Completing the square for H₈⁷⁺ as a hexagonal bipyramid

Nuclei 1–6 (charge 1) are at height z = 0, 1.5 from the z axis, at azimuths 0°, 60°, …, 300°; nucleus 7 (charge 1) is at (0,0,1.2); nucleus 8 (charge 1) is at (0,0,−1.2). They are held fixed. An electron in ℝ³, at distances r₁, …, r₈ from them, has H = −½Δ − 1/r₁ − … − 1/r₈ in atomic units. We bound its ground energy E from below by an inequality that holds point by point.

Bounds are rounded outwards (lower ones down, upper ones up). Gaps, and the percentages of them closed, come from the printed numbers.

For any real vector field F, ‖∇ψ + Fψ‖² ≥ 0 shows that E is at least the infimum of W = V + ½div F − ½|F|², V being H's potential. With unit vectors uᵢ pointing away from the nuclei, div uᵢ = 2/rᵢ. So F = u₁ + u₂ + u₃ + u₄ + u₅ + u₆ + u₇ + u₈ cancels V exactly, but reaches |F| = 8 far away and proves only E ≥ −32.

The point group D₆h makes the sites within {1–6} and {7,8} equivalent. The distances are
site | to 1 | to 2 | to 3 | to 4 | to 5 | to 6 | to 7 | to 8
1 | 0 | 1.5 | 2.60 | 3 | 2.60 | 1.5 | 1.92 | 1.92
7 | 1.92 | 1.92 | 1.92 | 1.92 | 1.92 | 1.92 | 0 | 2.4

Keep those cusps but let F = Σ fᵢuᵢ weaken with tᵢ = rᵢ/(rᵢ + 1.5). Then V + ½div F = Σ [(fᵢ − Zᵢ)/rᵢ + ½uᵢ·∇fᵢ], Zᵢ being the charges. Tuning the coefficients, and then searching among round ones nearby, gives
f₁ = 1 − 1.9t₁ − 3.8t₁² + 0.9t₁(t₂+t₆) + 0.5t₁(t₃+t₅) − 0.7t₁t₄ + 0.8t₁(t₇+t₈),
f₇ = 1 − 0.7t₇ − 1.8t₇² + 1.1t₇(t₁+t₂+t₃+t₄+t₅+t₆) − 1.8t₇t₈,
and the others by symmetry. Far away every t is 1, so Σ fᵢ = 6×(−1) + 2×3.3 = 0.6 and W = −0.18. At some nearer points, in floating point, with W from the two rounded columns before it:
point | all tᵢ | all fᵢ | V + ½div F | ½F² | W
centroid | 0.50 0.50 0.50 0.50 0.50 0.50 0.44 0.44 | −0.02 −0.02 −0.02 −0.02 −0.02 −0.02 1.44 1.44 | −4.826 | 0.000 | −4.826
midway 1–2 | 0.33 0.33 0.57 0.64 0.64 0.57 0.54 0.54 | 0.56 0.56 −0.27 −0.40 −0.40 −0.27 1.41 1.41 | −4.256 | 0.456 | −4.712
midway 1–7 | 0.39 0.49 0.58 0.61 0.58 0.49 0.39 0.57 | 0.38 0.04 −0.28 −0.33 −0.28 0.04 1.40 1.58 | −4.346 | 0.412 | −4.758
midway 1–3 | 0.46 0.33 0.46 0.57 0.60 0.57 0.49 0.49 | 0.10 0.53 0.10 −0.25 −0.29 −0.25 1.41 1.41 | −4.775 | 0.043 | −4.818
1.5 beyond 1, seen from the centroid | 0.50 0.63 0.73 0.75 0.73 0.63 0.68 0.68 | 0.32 −0.22 −0.56 −0.55 −0.56 −0.22 1.82 1.82 | −2.279 | 1.462 | −3.741
At a nucleus W stays finite, but can depend on the direction of approach: −4.24 ± 0.25 at 1 and −3.83 ± 0.75 at 7. The lowest value that a search finds is −4.864, at the distances 1.0, 2.1, 2.7, 2.7, 2.1, 1.0, 1.4, 2.3 from the nuclei. Points prove nothing between them, so interval arithmetic covers space, up to symmetry, with about 40000 boxes, and proves W ≥ −4.87 in all of them and beyond. Hence E ≥ −4.87.

W is concave in the coefficients, so tuning them is a convex problem. The proved floors below come from unrounded coefficients, tuned with a penalty on their size and a margin far away to spare boxes; the last column is the optimum without those, on sample points and uncertified. If ten million boxes give no proof, the penalty is raised, and the table counts only the last try. Gaps are measured from the top of −4.70232 ≤ E ≤ −4.70136, which 20 Sturmian shells give in 2.0 s.
terms in fᵢ | coefficients | E ≥ | gap/(−E) | boxes | time | optimum
tᵢ | 2 | −6.57 | 40% | 1000 | 0.3 s | −6.49
up to tᵢ² | 4 | −6.31 | 34% | 10000 | 0.4 s | −6.26
up to tᵢ⁴ | 8 | −5.05 | 7.4% | 30000 | 0.5 s | −5.03
up to tᵢ², tᵢtⱼ | 10 | −4.82 | 2.5% | 70000 | 1.4 s | −4.80
up to tᵢ³, tᵢtⱼ | 12 | −4.737 | 0.76% | 2000000 | 12 s | −4.735
up to tᵢ⁴, tᵢtⱼ, tᵢ²tⱼ, tᵢtⱼ² | 26 | −4.713 | 0.25% | 5000000 | 37 s | −4.708

From the optimum −6.26, two more powers of tᵢ close 79% of the gap, and the products tᵢtⱼ instead close 94%. Leaving out one product and its symmetric partners widens the fourth row's optimal gap by under a fifth for t₁t₂ (1.5 apart), t₁t₃ (2.60 apart), t₁t₄ (3 apart), t₁t₇ (1.92 apart) or t₇t₈ (2.4 apart).